Bottom of the lowest band, from local energies, in a body-centred cubic lattice with space group Im3̄

A particle in the infinite continuum has H = −∇² + V, where

V = 0.4 C₁ − 0.2 C₂
C₁ = cos(x + y) + cos(x − y) + cyclic
C₂ = cos(3x + y) + cos(3x − y) + cyclic

Lengths are in units of a/2π and energies of (2πħ/a)²/2m, for a cube of side a. Reciprocal vectors G = (h, j, l) have integer entries with h + j + l even, and |G|² = h² + j² + l². Bound the least energy E₀, which is measured from V's mean. “+ cyclic” adds the two images, under x → y → z → x, of all the terms before it in its sum.

Bounds are rounded outwards (lower ones down, upper ones up). Percentages come from the printed numbers.

Term by term V ≥ −(0.4×6 + 0.2×6) = −3.6, and subdividing the cell proves V ≥ v = −1.24. To improve on E₀ ≥ −1.24, write H = (∇ + ∇S)†·(∇ + ∇S) + ε, with S real and periodic. Here ε = V + ∇²S − |∇S|² is the local energy of exp(−S). The first term is nonnegative and annihilates exp(−S), so min ε ≤ E₀ ≤ max ε (Barta).

Build S from C₁ and C₂. Each symmetrized wave C below has −∇²C = tC, so its coefficient in ∇Cᵢ·∇Cⱼ is that in CᵢCⱼ times (tᵢ + tⱼ − t)/2.

wave | t | size at most
C₁ | 2 | 6
C₂ | 10 | 6
C₃ = cos 2x + cos 2y + cos 2z | 4 | 3
C₄ = cos 2x cos y cos z + cyclic | 6 | 3
C₅ = cos(2x + 2y) + cos(2x − 2y) + cyclic | 8 | 6
C₆ = cos(3x + z) + cos(3x − z) + cyclic | 10 | 6
C₇ = cos 3x cos 2y cos z + cyclic | 14 | 3
C₈ = cos 4x + cos 4y + cos 4z | 16 | 3
C₉ = cos 4x cos y cos z + cyclic | 18 | 3
C₁₀ = cos(4x + 2y) + cos(4x − 2y) + cyclic | 20 | 6
C₁₁ = cos 4x cos y cos 3z + cyclic | 26 | 3
C₁₂ = cos 6x + cos 6y + cos 6z | 36 | 3
C₁₃ = cos(6x + 2y) + cos(6x − 2y) + cyclic | 40 | 6

C₁² = 3 + 2 C₁ + 2 C₃ + 4 C₄ + (1/2) C₅, so |∇C₁|² = 6 + 2 C₁ − 4 C₄ − C₅
C₁C₂ = C₃ + 2 C₄ + (1/2) C₅ + C₆ + 2 C₇ + C₈ + 2 C₉ + (1/2) C₁₀, so ∇C₁·∇C₂ = 4 C₃ + 6 C₄ + C₅ + C₆ − 2 C₇ − 2 C₈ − 6 C₉ − 2 C₁₀
C₂² = 3 + C₃ + 4 C₇ + 4 C₁₁ + C₁₂ + (1/2) C₁₃, so |∇C₂|² = 30 + 8 C₃ + 12 C₇ − 12 C₁₁ − 8 C₁₂ − 5 C₁₃

For S = s₁C₁ + s₂C₂, ε has mean −6 s₁² − 30 s₂², and its terms include C₁ times 0.4 − 2 s₁ − 2 s₁² and C₂ times −0.2 − 10 s₂.

The coefficients 0.2 and −0.02 would make ∇²S cancel V. Tuned for a term-by-term estimate, S = 0.17 C₁ − 0.02 C₂ gives
ε = −0.1854 + 0.0022 C₁ + 0.024 C₃ + 0.1564 C₄ + 0.0357 C₅ + 0.0068 C₆ − 0.0184 C₇ − 0.0136 C₈ − 0.0408 C₉ − 0.0136 C₁₀ + 0.0048 C₁₁ + 0.0032 C₁₂ + 0.002 C₁₃.
The waves add up to at most 1.1454 in size, so E₀ ≥ −1.331, which is no better than v.

Tuned for the true minimum, S = 0.14 C₁ − 0.02 C₂ gives
ε = −0.1296 + 0.0808 C₁ + 0.0192 C₃ + 0.112 C₄ + 0.0252 C₅ + 0.0056 C₆ − 0.016 C₇ − 0.0112 C₈ − 0.0336 C₉ − 0.0112 C₁₀ + 0.0048 C₁₁ + 0.0032 C₁₂ + 0.002 C₁₃.
At (0, π, π/2), ε ≈ −0.266, and subdivision proves −0.289 ≤ ε ≤ 0.73 everywhere.

Since min ε is concave in S, it can be maximized numerically, and then proved by subdivision. The listed waves join S in order of their terms' sizes in the last ε above. The shortfall is measured from the upper end of −0.17708 ≤ E₀ ≤ −0.17707, which Ritz's method and a Schur complement give in 641 fully symmetric functions (the ground state is positive, so it has that symmetry).

waves in S | rounded coefficients of C₁, C₂ | E₀ ≥ | relative shortfall | time
C₁ and C₂ | 0.14, −0.020 | −0.2751 | 55% | 0.7 s
+ C₄, C₅ | 0.16, −0.019 | −0.2483 | 40% | 1.3 s
+ C₃, C₉, C₁₀ | 0.15, −0.020 | −0.2264 | 28% | 6.4 s
+ C₆, C₇, C₈, C₁₁, C₁₂, C₁₃ | 0.16, −0.020 | −0.1868 | 5.5% | 1.0 s
+ 13 more from the previous row's ε | 0.16, −0.020 | −0.1799 | 1.6% | 2.0 s

Add one wave to C₁ and C₂ and optimize again, for six of the eleven others. C₃ with a rounded coefficient of −0.011 gives E₀ ≥ −0.2620 (removing 13% of the shortfall), C₅ with 0.00018 gives −0.2724 (2.8%), C₇ with −0.00038 gives −0.2705 (4.7%) and C₁₀ with −0.00043 gives −0.2636 (12%). C₄ and C₉ each remove little or nothing.

Second-order perturbation theory gives −0.4²×3/2 − 0.2²×3/10 ≈ −0.2520, which is provably too low, by about 42% of |E₀|.